The second heavy-hole miniband of a Ge/SiGe superlattice with ten layers in 25.3 nm

At zero in-plane momentum, a heavy hole's envelope u(z) has H = −(d/dz) p (d/dz) + V, with p = (38.1/m) meV nm² for a relative mass m. These model layers repeat without end:

layer | material | d (nm) | V (meV) | m
1 | Si0.3Ge0.7 | 2 | 210 | 0.22
2 | Ge | 3.5 | 0 | 0.2
3 | Si0.3Ge0.7 | 1.5 | 210 | 0.22
4 | Ge | 3 | 0 | 0.2
5 | Si0.3Ge0.7 | 1.5 | 210 | 0.22
6 | Ge | 3.5 | 0 | 0.2
7 | Si0.3Ge0.7 | 0.8 | 210 | 0.22
8 | Ge | 4 | 0 | 0.2
9 | Si0.3Ge0.7 | 0.5 | 210 | 0.22
10 | Ge | 5 | 0 | 0.2

Enclose miniband 2 for all Bloch vectors, in meV.

All bounds are rounded outwards (lower ones down, upper ones up). Widths, gaps and percentages come from the printed bounds.

A free (Neumann) cut lets u jump, so it can only lower the levels. A hard (Dirichlet) one forces u = 0, and can only raise them. Neither leaves any dependence on the Bloch vector. Cutting all ten interfaces leaves boxes with levels V + p(jπ/d)², from j = 0 if free and j = 1 if hard. Here p ≈ 173.18, 190.5, 173.18, 190.5, 173.18, 190.5, 173.18, 190.5, 173.18, 190.5 and pπ²/d² ≈ 427.3, 153.5, 759.7, 208.9, 759.7, 153.5, 2671, 117.5, 6837, 75.21. Rounded outwards, the free levels start 0, 0, 0 and the hard ones 76, 118, 154.

Cutting through the middles of layers 1, 3, 5, 7 and 9 leaves five wells.

between layers | lowest free levels ≥ | lowest hard levels ≤
1 and 3 | 47.65 | 75.70, 300.16
3 and 5 | 52.82 | 99.05
5 and 7 | 38.04 | 89.19
7 and 9 | 23.60, 139.09 | 85.81
9 and 1 | 22.93, 111.53 | 51.00, 203.21

Sorted, these put miniband 2 in [23.60, 75.70] and miniband 3 above 38.04, which doesn't separate them.

Each level is certified by a count. A layer's solution with end values u and w gives ⟨H − E⟩ = a(u² + w²) − 2buw, where q = √(|E − V|/p), a = pq cot qd and b = pq/sin qd (hyperbolic if E < V). Adding these forms gives an exact Schur complement, a cyclic matrix in which neighbouring interfaces couple by −b (the last by +b if u is antiperiodic). So the levels below E number Σ ⌊qd/π⌋, over layers with E > V, plus that matrix's negative pivots (Wittrick–Williams).

By Floquet theory the bottom of miniband 2 is the second antiperiodic level. At E = 44.32, with p and q unrounded in the later columns:

layer | E − V | q | qd | a | b
1 | −165.68 | 0.9781 | 1.956 | 176.301 | 48.879
2 | 44.32 | 0.4823 | 1.688 | −10.836 | 92.522
3 | −165.68 | 0.9781 | 1.467 | 188.413 | 82.502
4 | 44.32 | 0.4823 | 1.447 | 11.432 | 92.594
5 | −165.68 | 0.9781 | 1.467 | 188.413 | 82.502
6 | 44.32 | 0.4823 | 1.688 | −10.836 | 92.522
7 | −165.68 | 0.9781 | 0.782 | 258.954 | 195.869
8 | 44.32 | 0.4823 | 1.929 | −34.435 | 98.126
9 | −165.68 | 0.9781 | 0.489 | 373.546 | 332.933
10 | 44.32 | 0.4823 | 2.412 | −102.696 | 137.802

From the interface before layer 1, the diagonal is 73.605, 165.465, 177.577, 199.845, 199.845, 177.577, 248.118, 224.519, 339.111, 270.850 and the corner entry 137.802. These rounded entries have pivots 73.6, 133, 113, 140, 138, 128, 181, 13.1, −396, 2.1, of the same signs as the exact ones, so the count is 0 + 1 = 1 and the bottom is above 44.32.

The top of miniband 2 is the second periodic level. At E = 45.19:

layer | E − V | q | qd | a | b
1 | −164.81 | 0.9755 | 1.951 | 175.910 | 49.012
2 | 45.19 | 0.4871 | 1.705 | −12.496 | 93.621
3 | −164.81 | 0.9755 | 1.463 | 188.073 | 82.640
4 | 45.19 | 0.4871 | 1.461 | 10.214 | 93.344
5 | −164.81 | 0.9755 | 1.463 | 188.073 | 82.640
6 | 45.19 | 0.4871 | 1.705 | −12.496 | 93.621
7 | −164.81 | 0.9755 | 0.780 | 258.740 | 195.970
8 | 45.19 | 0.4871 | 1.948 | −36.780 | 99.807
9 | −164.81 | 0.9755 | 0.488 | 373.406 | 333.001
10 | 45.19 | 0.4871 | 2.435 | −108.749 | 142.951

From the interface before layer 1, the diagonal is 67.161, 163.414, 175.577, 198.287, 198.287, 175.577, 246.244, 221.960, 336.626, 264.657 and the corner entry −142.951. These rounded entries have pivots 67.2, 128, 107, 134, 133, 124, 176, 3.5, −2515, −2.6, of the same signs as the exact ones, so the count is 0 + 2 = 2 and the top is below 45.19.

Bisecting on the same count gives the levels for each choice of cut:

cut at | bottom ≥ | top ≤ | excess over the last row's width | time
every interface | 0 | 118 | 1.4×10⁴% | –
every barrier | 23.60 | 75.70 | 5972% | 0.5 s
middle of layer 1 only | 44.02 | 46.15 | 148% | 0.2 s on average
middle of layer 2 only | 44.323 | 45.226 | 5.2% | –
middle of layer 3 only | 44.323 | 45.225 | 5.1% | –
middle of layer 4 only | 44.01 | 45.73 | 100% | –
middle of layer 5 only | 42.91 | 47.62 | 449% | –
middle of layer 6 only | 42.1 | 52.7 | 1135% | –
middle of layer 7 only | 41.8 | 53.7 | 1287% | –
middle of layer 8 only | 34.7 | 51.0 | 1800% | –
middle of layer 9 only | 28.0 | 46.0 | 1998% | –
middle of layer 10 only | 36.6 | 53.7 | 1893% | –
no cut | 44.324 | 45.182 | – | 0.1 s

The free cut in layer 9 loses about 16 at the bottom. Adding γu² just after it and subtracting γu² just before it changes nothing in the uncut crystal, but makes the bound 44.025 at γ = 1300, 44.324 at γ = 2600 and 44.266 at γ = 5100 meV nm. These γ are chosen from the uncut crystal's edge state, as about half, once and twice its p(du/dz)/u ≈ 2550 there.

With no cut, the bottom is also at most 44.325 and the top at least 45.181, so the width lies in [0.856, 0.858]. Miniband 1 ends in [26.047, 26.048], so the gap below lies in [18.276, 18.278]. Miniband 3 starts in [53.705, 53.706], so the gap above lies in [8.523, 8.525].